Bosons with frustrated hopping on the checkerboard lattice at fixed chemical potential: moment bootstrap

Each site of the infinite checkerboard lattice (a square lattice with both diagonals in every second square) holds any number of bosons, n = b†b. A site has 4 square bonds and 2 diagonal bonds.
H = Σ_square (b_i†b_j + h.c.) + 2 Σ_diagonal (b_i†b_j + h.c.) + 20 Σ n_i(n_i − 1) − 28 Σ n_i.
Bound e, the lowest energy per site over all particle numbers.

Bounds and proved ranges are rounded outwards (lower ends down, upper ends up). Gaps come from the rounded bounds.

For a first lower bound, dropping (b_i + b_j)†(b_i + b_j) ≥ 0 from every bond leaves 20n(n − 1) − 36n on each site. For n = 0, 1, 2, … this convex function starts 0, −36, −32, 12, so e ≥ −36.

Trial states give the upper bounds −28 from mean-field theory, which has n = 1; −28.264 from a product of clusters of 3 sites.

The bootstrap works with the moments of a large periodic lattice's ground state, which stays a ground state when averaged over the space group, complex conjugation and the global phase. Let 1 be a neighbour of site 0 across a square bond and 2 be a neighbour across a diagonal bond, and average over the choices. Then
e = −28⟨n⟩ + 20⟨b†²b²⟩ + 4⟨b₀†b₁⟩ + 4⟨b₀†b₂⟩.
Minimizing this under constraints that the ground state obeys gives a lower bound. For any operators O, the matrix ⟨O†O′⟩ is positive (positivity), and ⟨[H, O]⟩ = 0 (stationarity). As no O can lower the energy, the matrix G(O, O′) = ½⟨O†[H, O′] + O′†[H, O]⟩ is positive too (stability). For example,
G(b, b) = 28⟨n⟩ − 40⟨b†²b²⟩ − 4⟨b₀†b₁⟩ − 4⟨b₀†b₂⟩
G(b†, b†) = −28 + 52⟨n⟩ + 40⟨b†²b²⟩ + 4⟨b₀†b₁⟩ + 4⟨b₀†b₂⟩
G(n, n) = −4⟨b₀†b₁⟩ − 4⟨b₀†b₂⟩
G(b², b²) = 16⟨b†²b²⟩ − 80⟨b†³b³⟩ − 8⟨b₀†²b₀b₁⟩ − 8⟨b₀†²b₀b₂⟩
G(b†b², b†b²) = −12⟨b†²b²⟩ − 92⟨b†³b³⟩ − 40⟨b†⁴b⁴⟩ − 8⟨b₀†²b₀b₁⟩ − 8⟨b₀†²b₀b₂⟩ − 4⟨b₀†³b₀²b₁⟩ − 4⟨b₀†³b₀²b₂⟩
G(b†², b†²) = −32 + 416⟨n⟩ + 464⟨b†²b²⟩ + 80⟨b†³b³⟩ + 16⟨b₀†b₁⟩ + 16⟨b₀†b₂⟩ + 8⟨b₀†²b₀b₁⟩ + 8⟨b₀†²b₀b₂⟩
G(b, b†b²) = −12⟨b†²b²⟩ − 40⟨b†³b³⟩ − 4⟨b₀†²b₀b₁⟩ − 4⟨b₀†²b₀b₂⟩

The first rung is positivity for the operators 1, b₀², b₀³, and b, b† and n on site 0 and its 6 neighbours. Later rungs add stationarity and stability, which grow with the moments in use, and these groups of operators with their adjoints (not counting any that the first rung has):
hops (12 operators): b_i†b_j, n_j on bonds at site 0
far (32 operators): b within two steps
cubics (62 operators): b_i, n_i b_i, n_i b_j, b_i†b_j² on the hops' bonds
pairs (25 operators): b_i², b_i b_j there
quartics (37 operators): b_i†²b_i², b_i†²b_i b_j, n_i n_j there
integers: ⟨O†(n₀ − m)(n₀ − m − 1)O′⟩ is positive, for m = 0…3 and O of degree 2 or less
Each dual certificate is checked in interval arithmetic. Its residual is controlled by a priori bounds ⟨b†ᵏbᵏ⟩ ≤ 1.9, 1.8, 0.84, 0.38, … for k = 1, 2, …, which follow from G(bᵏ, bᵏ) ≥ 0.

Each row keeps the earlier constraints. Where there was a choice, the first column shows the gap that each candidate would leave, and the best was taken. Gaps to −28.264 are relative to the size of the best trial state's hopping energy, which is 0.527.
gap if added | added | moments | largest matrix | e ≥ | gap | seconds (other candidates excluded)
– | first rung | 15 | 8 | −33.801 | 1051% | 0.03
– | stationarity and stability | 28 | 8 | −33.801 | 1051% | 0.03
hops 349%, far 1051%, cubics 458%, pairs 1051%, quartics 525%, integers 709% | hops | 165 | 20 | −30.102 | 349% | 0.1
far 348%, cubics 303%, pairs 319%, quartics 67%, integers 315%* | quartics | 434 | 57 | −28.617 | 67% | 0.6
far 67%, cubics 64%, pairs 67%, integers 66% | cubics | 1124 | 57 | −28.600 | 64% | 5
far 58%, pairs 64%, integers 63% | far | 1562 | 57 | −28.569 | 58% | 12
pairs 58%, integers 57% | integers | 1562 | 57 | −28.563 | 57% | 14
– | pairs | 1562 | 57 | −28.562 | 57% | 17
The last rung has 159 stationarity equations. Its gap is 213%* without quartics, 212% without stability, 66% without cubics, 63% without far, 61% without hops, 58% without stationarity, 58% without integers and still 57% without pairs. An asterisk means that the solver stalled short of the optimum, and the entry is the best that was certified with those constraints or some of them.

Some optimal moments of the first and last rungs follow. They are uncertified, and quantities at an optimum use their unrounded values. Extremizing a moment on the last rung, with the energy held below the best trial state's, proves a range for it. A dash marks a first-rung moment that isn't in e, or a range that wasn't calculated.
moment | first rung | last rung | proved range
⟨n⟩ | 1.300 | 1.002 | 0.989 to 1.012
⟨b†²b²⟩ | 0.390 | 0.028 | 0.018 to 0.052
⟨b₀†b₁⟩ | 0.000 | −0.065 | −0.088 to −0.030
⟨b₀†b₂⟩ | −1.300 | −0.204 | –
⟨n₀n₁⟩ | – | 1.002 | –
⟨b†³b³⟩ | – | 0.00004 | –
At the last optimum, G(b, b†b²)² ≤ G(b, b) G(b†b², b†b²) reads 0.210² ≤ 28.0 × 0.758. The bounds leave open whether the density is exactly 1. In all, −28.562 ≤ e ≤ −28.264. Fitted to the last rung's moments, the operator A ≈ b₀ + 8.69n₀b₀ + 0.52 Σ_square b_j + 1.38 Σ_diagonal b_j + 0.083n₀ Σ_square b_j − 0.43n₀ Σ_diagonal b_j + 1.33 Σ_square n_j b_j + 1.81 Σ_diagonal n_j b_j has ⟨A†A⟩ = 0.078 before rounding, against 1.0 for its first term alone, so its square is a nearly tight constraint.

With stationarity, stability, hops, quartics and cubics added, at other chemical potentials:
coefficient of Σ n | e ≥ | trial state's e | ⟨n⟩
−8 | −8.71 | −8.26 | 0.90 to 1.01
−18 | −18.61 | −18.26 | 0.962 to 1.021
−38 | −40.93 | −39.78 | 1.18 to 1.80
−48 | −58.48 | −56.80 | 1.58 to 2.09